Is there a gap in a qubit chain with the move 1101 ↔ 1110?

Each site of an infinite chain has the states |0⟩, |1⟩, and H = Σhᵢ, where hᵢ acts on 4 consecutive sites as P₁ + (1/2)P₂, with orthogonal projectors on
P₁: 2|1101⟩ − |1110⟩
P₂: |0110⟩
Bound Δ, the infimum of the positive spectrum over all finite defects and domain walls between zero-energy states.

All bounds are rounded outwards (lower ones down, upper ones up).

The moves conserve the count N(1). Up to period 3, the repeating patterns on which no term acts are 0, 1, 01 and 001.

Upper bounds. H maps a finite defect in such patterns only to other shapes and positions of it, and any positive level among these is at least Δ. A search of hundreds of defects for low levels gave these examples:
- …000 111 000… and …000 1101 000… form a closed class, which stays in place. On it 10H = [[2,−4], [−4,13]]. Here the lowest level is (15 − √185)/20 ≤ 0.06993.
- …000 1111 000…, …000 11101 000… and …000 11011 000… form a closed class, which stays in place. On it 5H = [[1,−2,0], [−2,5,−2], [0,−2,9]]. Here the lowest level is (5 − 2√6)/5 ≤ 0.02021.
- …000 111 1010… belongs to a closed class of 30 shapes, which stays in place. Here the lowest level is at most 0.01429.
- …111 000… reaches more than 1000 shapes. Keeping 3, 10, 40, 200, 1000 of them, always adding the narrowest neighbour (widths up to 3, 6, 8, 11, 14), and minimizing ⟨H²⟩/⟨H⟩, which ignores zero modes, gives Δ ≤ 0.123, 0.0170, 0.0145, 0.01421, 0.0142.

On 5 sites, h₁+h₂ splits the strings on which it acts into connected classes:
00110 (and 2 more with this spectrum): 1/2
01101 01110: [[13,−4], [−4,2]]/10, characteristic polynomial 10x² − 15x + 1, eigenvalues (15 − √185)/20, (15 + √185)/20
11010 11100: [[4,−2], [−2,1]]/5, eigenvalues 0, 1
11011 11101 11110: [[4,−2,0], [−2,5,−2], [0,−2,1]]/5, eigenvalues 0, 3/5, 7/5

On 7 sites, h₁+h₂+h₃+h₄ has these lowest classes:
0001101 0001110 (and 6 more with this spectrum): [[13,−4], [−4,2]]/10, characteristic polynomial 10x² − 15x + 1, eigenvalues (15 − √185)/20, (15 + √185)/20
0011011 0011101 0011110 (and 2 more with this spectrum): [[13,−4,0], [−4,10,−4], [0,−4,2]]/10, characteristic polynomial 50x³ − 125x² + 72x − 1, eigenvalues 0.0142, 0.869, 1.62
0110110 0111010 0111100: [[9,−2,0], [−2,5,−2], [0,−2,1]]/5, characteristic polynomial (x − 1)(25x² − 50x + 1), eigenvalues (5 − 2√6)/5, 1, (5 + 2√6)/5
0110111 0111011 0111101 0111110: [[13,−4,0,0], [−4,10,−4,0], [0,−4,10,−4], [0,0,−4,2]]/10, characteristic polynomial 250x⁴ − 875x³ + 945x² − 305x + 1, eigenvalues 0.00331, 0.584, 1.22, 1.69
1101101 1101110 1110101 1110110 1111001 1111010 1111100: [[21,−4,−4,0,0,0,0], [−4,10,0,−4,0,0,0], [−4,0,10,0,−4,0,0], [0,−4,0,15,0,−4,0], [0,0,−4,0,2,0,0], [0,0,0,−4,0,10,−4], [0,0,0,0,0,−4,2]]/10, eigenvalues 0.0142, 0.0216, 0.629, 1, …

Lower bounds. Let εₘ be the least nonzero level of m consecutive terms with open ends. Terms more than 3 apart commute, so their products are ≥ 0, and ‖h‖ ≤ 1. Squaring the block and adding its translates, as Knabe did, then gives Δ ≥ (mεₘ − 3²)/(m − 3), which no length below makes positive. A semidefinite program also looks for a γ for which H² − γH splits into positive m-term pieces and positive distant products, so Δ ≥ γ.
m | largest matrix | εₘ ≥ | in the class of | unknowns in the program | γ | seconds
4 | 7 | 0.00331 | 0110111 | 36 | fails (≈ −0.31) | 0.03
5 | 12 | 0.000808 | 01101111 | 114 | fails (≈ −0.17) | 0.07
6 | 18 | 0.000200 | 011011111 | 330 | fails (≈ −0.053) | 0.1
7 | 30 | 0.00004 | 0110111111 | 891 | none | 0.7
8 | 55 | 0.00001 | 01101111111 | 2484 | none | 4
9 | 88 | 0.000003 | 011011111111 | 6922 | none | 45

So Δ ≤ 0.0142, and none of these lower bounds is positive.